Ground-state bootstrap of a double well coupled to a harmonic mode

On the whole of ℝ², with ħ = 1, H = 0.5p_x² + 0.25p_y² + V and
  V = 0.25(x² − 2)² + 0.5(y − x²/4)².
Bound the ground energy E₀ on both sides.

Bounds, including derived ones, are rounded outwards (lower ones down, upper ones up). Widths, growth factors and percentages come from the printed numbers, and keep two significant digits.

Expanded, V = 0.28125x⁴ − 0.25x²y − x² + 0.5y² + 1. The ground state is invariant under x → −x. The partial derivatives of V are
  V_x = 1.125x³ − 0.5xy − 2x
  V_y = −0.25x² + y
Stationarity, ⟨[H, O]⟩ = 0, gives
  O = xp_x: ⟨p_x²⟩ = 1.125⟨x⁴⟩ − 0.5⟨x²y⟩ − 2⟨x²⟩
  O = yp_y: ⟨p_y²⟩ = −0.5⟨x²y⟩ + 2⟨y²⟩
  O = p_y: −0.25⟨x²⟩ + ⟨y⟩ = 0
So E₀ = ⟨ε⟩, with ε = 0.84375x⁴ − 0.625x²y − 2x² + y² + 1.

Every state has ⟨O†O⟩ ≥ 0, and the ground state also has ⟨O†[H, O]⟩ ≥ 0, as O cannot lower its energy. For O = ∂_x + W, with a polynomial W, these are ⟨P⟩ ≥ 0 and ⟨N⟩ ≥ 0, where
  P = xV_x + W² − W_x, N = ½V_xx − 2WV_x + 0.5W_x² + 0.25W_y², and likewise in the other variables, with their own ⟨p²⟩ from above as the first term of P.

From below:
  O = ∂_x + 0.2x: P₁ = 1.125x⁴ − 0.5x²y − 1.96x² − 0.2
  O = ∂_y + 1.4y − 0.4x²: P₂ = 0.16x⁴ − 1.62x²y + 3.96y² − 1.4
  ε − 0.5P₁ − 0.25P₂ = 0.24125x⁴ + 0.03x²y − 1.02x² + 0.01y² + 1.45
This equals 0.24 + vᵀGv, where the positive pivots of G's Gaussian elimination show that it is a sum of squares:
  v = (y, x², 1), G = [0.01, 0.015, 0; 0.015, 0.24125, −0.51; 0, −0.51, 1.21], pivots ≈ 0.010, 0.22, 0.021
Hence E₀ ≥ 0.24.

From above:
  O = ∂_x + 1.2x: N₃ = −2.7x⁴ + 1.2x²y + 6.4875x² − 0.25y − 0.28
  O = ∂_y + 1.4y: N₄ = 0.7x²y − 2.8y² + 0.99
  −ε − 0.314N₃ − 0.359N₄ − 0.077V_y = 0.00405x⁴ − 0.0031x²y − 0.017825x² + 0.0052y² + 0.0015y − 1.26749
This equals −1.3 + vᵀGv:
  v = (y, x², 1), G = [0.0052, −0.00155, 0.00075; −0.00155, 0.00405, −0.0089125; 0.00075, −0.0089125, 0.03251], pivots ≈ 0.0052, 0.0036, 0.011
Hence E₀ ≤ 1.3.

Give weight 1 to x and weight 2 to y and each momentum. Both conditions, for all O up to a total weight, and stationarity, for products of two such O, form a semidefinite program in the moments. Its least and greatest ⟨H⟩ bound E₀, and its duals are checked exactly. The width between the bounds is relative to the zero-point energy, E₀ − min V ≈ 1.08.

constraints | free moments | lower | upper | width | seconds
⟨V⟩ with position moments only | 5 | 0 | none | — | 0.01
weight 2, without ⟨O†[H, O]⟩ ≥ 0 | 4 | 0.415 | none | — | 0.01
weight 2 (6 operators) | 4 | 0.415 | 1.275 | 0.80 | 0.03
weight 3 (10 operators) | 8 | 1.036 | 1.260 | 0.21 | 0.04
weight 4 (20 operators) | 13 | 1.08262 | 1.0911 | 0.0079 | 0.09
weight 5 (30 operators) | 22 | 1.0829341 | 1.082953 | 1.8×10⁻⁵ | 0.2
weight 6 (50 operators) | 29 | 1.08293968 | 1.08293970 | 1.9×10⁻⁸ | 0.7

Trial states give E₀ ≤ 1.095 (Hartree product) and E₀ ≤ 1.08293970 (44 oscillator states a variable). The bootstrap's upper bound passes the first at weight 4.

With constraints left out at weight 5, each bound's distance from the opposite end of the best interval, [1.08293968, 1.08293970], grows by the factor in brackets:

restriction | lower | upper
momenta appear in no product | 1.012 (×13000) | 1.275 (×14000)
no O above weight 2 mixes variables | 1.0760 (×1200) | 1.146 (×4700)
⟨O†O⟩ only to weight 4 | 1.082916 (×4.2) | 1.08309 (×11)
no O of weight 5 acts on x | 1.08262 (×57) | 1.0911 (×610)
no O of weight 5 acts on y | 1.082901 (×6.9) | 1.0870 (×300)

The same constraints bound other means. The further columns are uncertified.

mean of | certified at weight 5 | a loose optimum at weight 2, without ⟨O†[H, O]⟩ ≥ 0 | Hartree product state
y | [0.29145, 0.29147] | 0.51 | 0.29
x² | [1.16582, 1.16587] | 2.059 | 1.15
y² | [0.45452, 0.45454] | 0.62 | 0.44
x²y² | [0.59628, 0.59631] | not fixed | 0.50
x⁴ | [2.64674, 2.64688] | 4.239 | 2.55
p_x² | [0.42743, 0.42749] | 0.12 | 0.42

The loose optimum has ⟨x⁴⟩/⟨x²⟩² = 1.00, as if |x| took a single value, while the true ratio is in [1.947, 1.948]. O = x + 0.12xy − 0.09x³ has zero mean, ⟨O[H, O]⟩ ≤ 0.31 and ⟨O²⟩ ≥ 0.8435, so E₁ − E₀ ≤ 0.368 (diagonalization gives 0.353). A Gaussian with variances 0.75 and 0.35, centred at (0, 0.19), gives E₀ ≤ 1.228, above the best upper bound by 13% of the zero-point energy.